Frustrating spins 1/2 and 3/2 on a pentagonal bipyramid

Sites 1…5 have spin s = 1/2; sites 6, 7 have spin s = 3/2. H = Σ J Sᵢ·Sⱼ over 15 bonds:
J = 3 on 2–3, 4–5
J = 1 on 1–6, 1–7, 2–6, 2–7, 5–6, 5–7
J = x on 1–2, 1–5, 3–4, 3–6, 3–7, 4–6, 4–7
As x rises from 0, bound the first point x* at which the ground state's total spin changes.

Bounds are rounded outwards (lower ones down, upper ones up), and the intercepts and slopes of the states' lines are rounded up. Percentages come from the printed bounds.

Write H = A + xB. For x ≤ 0, Lieb–Mattis applies to the sublattices {1,2,5} and {3,4,6,7}, of spins 3×1/2 = 3/2 and 2×1/2 + 2×3/2 = 4, so S = 5/2. Let E be the lowest energy with S = 5/2, and F that of the other 5 sectors. Certified diagonalization (<0.1 s) gives, at x = 0:
S | multiplets | energy ≥ | slope ⟨B⟩ ≤
1/2 | 20 | −5.827 | 0.856
3/2 | 29 | −6.957 | 1.946
5/2 | 26 | −8.236 | 3.077
7/2 | 16 | −4.917 | 2.845
9/2 | 6 | 0.185 | 3.547
11/2 | 1 | 5.999 | 3.751

Split B into solvable pieces, with S(…) summing spins:
  0.5 S₃·S(4,6,7) ≥ −0.5×(1/2)×(7/2 + 1) = −1.125; likewise S₄·S(3,6,7)
  0.5 S(3,4)·S(6,7) ≥ −0.5×1×(3 + 1) = −2
  S₁·S(2,5) ≥ −(1/2)×(1 + 1) = −1
Pairs in several pieces get their full J: 2×0.5 = 1 on 3–4, 3–6 (and pairs equivalent by symmetry). So B ≥ −2×1.125 − 2 − 1 = −5.25. By Weyl, F ≥ −6.957 − 5.25x while E's state at x = 0 gives E ≤ −8.235 + 3.077x, so x* ≥ 1.278/8.327 ≥ 0.153.

E and F are concave, so they lie above their chords and below their states' lines ⟨A⟩ + x⟨B⟩. The spin holds while one of E's lines is under F's chords, and has changed once one of F's lines is under E's chords. A coarse scan first finds the spin changed at x = 1, so start there.
x = 1: E ≥ −6.653 with line −5.693 − 0.958x, and F ≥ −7.751 (S = 1/2) with line −4.499 − 3.249x.
  −8.235 + 3.077x minus F's chord is −1.278 at 0 and 2.593 at 1, so x* ≥ 1×1.278/3.871 ≥ 0.33.
  −4.499 − 3.249x minus E's chord is 3.737 at 0 and −1.095 at 1, so x* ≤ 1×3.737/4.832 ≤ 0.78.
x = 0.5: E ≥ −6.931 with line −7.88 + 1.901x, and F ≥ −6.876 (S = 3/2) with line −6.399 − 0.949x.
  [0, 0.5] is safe: at worst, at 0.5, −6.929 < −6.876.
  −7.88 + 1.901x minus F's chord is −0.0535 at 0.5 and 1.772 at 1, so x* ≥ 0.5 + 0.5×0.0535/1.8255 ≥ 0.514.
  −6.399 − 0.949x minus E's chord is 0.0575 at 0.5 and −0.695 at 1, so x* ≤ 0.5 + 0.5×0.0575/0.7525 ≤ 0.539.
x = 0.55: E ≥ −6.8411 with line −7.7668 + 1.6834x, and F ≥ −6.9239 (S = 3/2) with line −6.3713 − 1.0045x.
  −7.88 + 1.901x minus F's chord is −0.0535 at 0.5 and 0.08945 at 0.55, so x* ≥ 0.5 + 0.05×0.0535/0.14295 ≥ 0.5187.
  −6.3713 − 1.0045x minus E's chord is 0.05745 at 0.5 and −0.082675 at 0.55, so x* ≤ 0.5 + 0.05×0.05745/0.140125 ≤ 0.5205.
x = 0.52: E ≥ −6.8936 with line −7.8379 + 1.8163x, and F ≥ −6.8943 (S = 3/2) with line −6.3891 − 0.9712x.
  −7.8379 + 1.8163x minus F's chord is −0.05375 at 0.5 and 0.000876 at 0.52, so x* ≥ 0.5 + 0.02×0.05375/0.054626 ≥ 0.5196.
  −6.3891 − 0.9712x minus E's chord is 0.0563 at 0.5 and −0.000524 at 0.52, so x* ≤ 0.5 + 0.02×0.0563/0.056824 ≤ 0.5199.

So 0.5196 ≤ x* ≤ 0.5199. The width is 0.058% of the lower end, and Weyl's bound reached 29% of that end. To first order in x, S = 1/2 would cross at (−5.827 + 8.236)/(3.077 − 0.856) ≈ 1.08. Classical spins start to cant near 0.246. Further diagonalization finds a ground state with S = 3/2 at x = 0.521; S = 1/2 at x = 1, 1.5 and 2; S = 3/2 at x = 3, 5 and 10.